Order of two Bloch levels at X in a rectangular lattice with plane group pg

A particle in the infinite continuum has H = −∇² + V, with

V = 0.1 C₁ − 0.1 C₂ − 0.1 C₃
C₁ = cos x
C₂ = sin x cos y
C₃ = sin 2y

The coordinates are the phases bᵢ·r of the cell's reciprocal basis, so ∇² = ∂x² + 0.5∂y², with energies in units of ħ²b₁²/2m. Reciprocal vectors G = (h, j) have integer entries, and |G|² = h² + 0.5j².

At Bloch vector k = (1/2, 0), sector A is odd under (x, y) → (−x, y + π). Sector B is even under (−x, y + π). Bound their lowest levels, E_A and E_B, and Δ = E_B − E_A.

Bounds are rounded outwards (lower ones down, upper ones up). Percentages, and bounds on Δ for this V, come from the printed numbers.

Term by term V ≥ −(0.1×1 + 0.1×1 + 0.1×1) = −0.3, and subdividing the cell proves V ≥ v = −0.225.

Sector A has symmetrized waves of kinetic energy 0.25, 0.75, 0.75, …, of which nine are needed.

function | kinetic energy t | mean square
f₁ = sin(x/2) | 0.25 | 1/2
f₂ = cos(x/2) cos y | 0.75 | 1/4
f₃ = cos(x/2) sin y | 0.75 | 1/4
f₄ = sin(3x/2) | 2.25 | 1/2
f₅ = sin(x/2) sin 2y | 2.25 | 1/4
f₆ = sin(x/2) cos 2y | 2.25 | 1/4
f₇ = cos(3x/2) cos y | 2.75 | 1/4
f₈ = sin(3x/2) cos 2y | 4.25 | 1/4
f₉ = cos(x/2) sin 3y | 4.75 | 1/4

C₁f₁ = −(1/2) f₁ + (1/2) f₄
C₂f₁ = (1/2) f₂ − (1/2) f₇
C₃f₁ = f₅
Vf₁ = −0.05 f₁ − 0.05 f₂ + 0.05 f₄ − 0.1 f₅ + 0.05 f₇
C₁f₂ = (1/2) f₂ + (1/2) f₇
C₂f₂ = (1/4) f₁ + (1/4) f₄ + (1/4) f₆ + (1/4) f₈
C₃f₂ = (1/2) f₃ + (1/2) f₉
Vf₂ = −0.025 f₁ + 0.05 f₂ − 0.05 f₃ − 0.025 f₄ − 0.025 f₆ + 0.05 f₇ − 0.025 f₈ − 0.05 f₉

So f₁ has energy θ = 0.25 − 0.05 = 0.2, and squared couplings (after normalization) w₂ = 0.05²/2 = 0.00125, w₄ = 0.05² = 0.0025, w₅ = 0.1²/2 = 0.005 and w₇ = 0.05²/2 = 0.00125. Orthogonal to f₁ and f₂, H ≥ t + v ≥ 0.75 − 0.225 = 0.525. So E = 0.1932 is a lower bound if the Schur complement of H − E on f₁ and f₂ is nonnegative. Each other function lowers that by at most the product of its couplings over t + v − E, which leaves 1/2 × [[a, b], [b, c]], with
a = 0.0068 − 0.0075/1.8318 − 0.00125/2.3318 ≥ 0.00216
c = 0.3034 − 0.00125/0.3318 − 0.0009375/1.8318 − 0.00125/2.3318 − 0.0003125/3.8318 − 0.00125/4.3318 ≥ 0.29821
|b| = |−0.025 + 0.00125/1.8318 − 0.00125/2.3318| ≤ 0.02486
As a > 0 and ac ≥ b², E_A ≥ 0.1932. From above, f₁ + u f₂ has energy (0.2 − 0.05 u + 0.4 u²)/(1 + 0.5 u²), and u = 0.083 gives E_A ≤ 0.1980.

Sector B starts at t = 0.25, 0.75, 0.75, …, of which nine are needed.

function | t | mean square
g₁ = cos(x/2) | 0.25 | 1/2
g₂ = sin(x/2) sin y | 0.75 | 1/4
g₃ = sin(x/2) cos y | 0.75 | 1/4
g₄ = cos(3x/2) | 2.25 | 1/2
g₅ = cos(x/2) cos 2y | 2.25 | 1/4
g₆ = cos(x/2) sin 2y | 2.25 | 1/4
g₇ = sin(3x/2) cos y | 2.75 | 1/4
g₈ = cos(3x/2) cos 2y | 4.25 | 1/4
g₉ = sin(x/2) sin 3y | 4.75 | 1/4

C₁g₁ = (1/2) g₁ + (1/2) g₄
C₂g₁ = (1/2) g₃ + (1/2) g₇
C₃g₁ = g₆
Vg₁ = 0.05 g₁ − 0.05 g₃ + 0.05 g₄ − 0.1 g₆ − 0.05 g₇
C₁g₃ = −(1/2) g₃ + (1/2) g₇
C₂g₃ = (1/4) g₁ − (1/4) g₄ + (1/4) g₅ − (1/4) g₈
C₃g₃ = (1/2) g₂ + (1/2) g₉
Vg₃ = −0.025 g₁ − 0.05 g₂ − 0.05 g₃ + 0.025 g₄ − 0.025 g₅ + 0.05 g₇ + 0.025 g₈ − 0.05 g₉

Here θ = 0.25 + 0.05 = 0.3, and w₃ = 0.05²/2 = 0.00125, w₄ = 0.05² = 0.0025, w₆ = 0.1²/2 = 0.005 and w₇ = 0.05²/2 = 0.00125. Keeping g₁ and g₃, with E = 0.2918 below 0.75 − 0.225:
a = 0.0082 − 0.0075/1.7332 − 0.00125/2.2332 ≥ 0.00331
c = 0.2041 − 0.00125/0.2332 − 0.0009375/1.7332 − 0.00125/2.2332 − 0.0003125/3.7332 − 0.00125/4.2332 ≥ 0.19726
|b| = |−0.025 − 0.00125/1.7332 + 0.00125/2.2332| ≤ 0.02517
As a > 0 and ac ≥ b², E_B ≥ 0.2918. From above, g₁ + u g₃ has energy (0.3 − 0.05 u + 0.35 u²)/(1 + 0.5 u²), and u = 0.12 gives E_B ≤ 0.2970.

So far 0.0938 ≤ Δ ≤ 0.1038, which already puts A lower. Now let P project on a sector's n functions of least kinetic energy, listed above or not. Ritz's upper bound ignores the rest. Schur's lower bound keeps the couplings to them, but lowers V to −0.225 among them. Aronszajn's lowers W = V + 0.225 ≥ 0 to WP(PWP)⁻¹PW, and also bounds the second level, which Temple's inequality needs.

sector | n | Ritz (upper) | Schur | Aronszajn | Temple | (upper − best lower)/splitting | time
A | 1 | 0.2000 | 0.1916 | 0.1920 | 0.1692 | 8.1% | 4 ms
A | 3 | 0.1980 | 0.1932 | 0.1934 | 0.1819 | 4.7% | 3 ms
A | 8 | 0.1937285 | 0.1937204 | 0.1937205 | 0.1936635 | 0.0081% | 3 ms
A | 21 | 0.19372089 | 0.19372088 | 0.19372088 | 0.19372086 | 1.0×10⁻⁵% | 5 ms
B | 1 | 0.3000 | 0.2898 | 0.2901 | 0.2555 | 10% | 3 ms
B | 3 | 0.2969 | 0.2919 | 0.2920 | 0.2719 | 5.0% | 3 ms
B | 8 | 0.292539 | 0.292524 | 0.292524 | 0.292373 | 0.015% | 3 ms
B | 21 | 0.29252537 | 0.29252536 | 0.29252536 | 0.29252531 | 1.0×10⁻⁵% | 4 ms

Hence 0.09880447 ≤ Δ ≤ 0.09880449, and A is lower. Among all the levels at this k (uncertified), E_A is band 1 and E_B is band 2.

First-order perturbation theory gives Δ = 0.1. Second order gives 0.2 − 0.00125/0.5 − 0.0075/2 − 0.00125/2.5 ≈ 0.19325 for A, which is provably too low, by about 0.48% of |Δ|. For B it gives 0.3 − 0.00125/0.5 − 0.0075/2 − 0.00125/2.5 ≈ 0.29325, which is provably too high, by about 0.73% of |Δ|.

By Hellmann–Feynman, ⟨C⟩ is a level's slope in that term's amplitude. The means in the converged states are uncertified, and the last column is proved.

term | mean in f₁ | in state A | in g₁ | in state B | Δ without the term
C₁ | −1/2 | −0.52 | 1/2 | 0.47 | [−0.000001, 0.000001]
C₂ | 0 | 0.05 | 0 | 0.07 | [0.0999, 0.1000]
C₃ | 0 | 0.05 | 0 | 0.05 | [0.0988, 0.0989]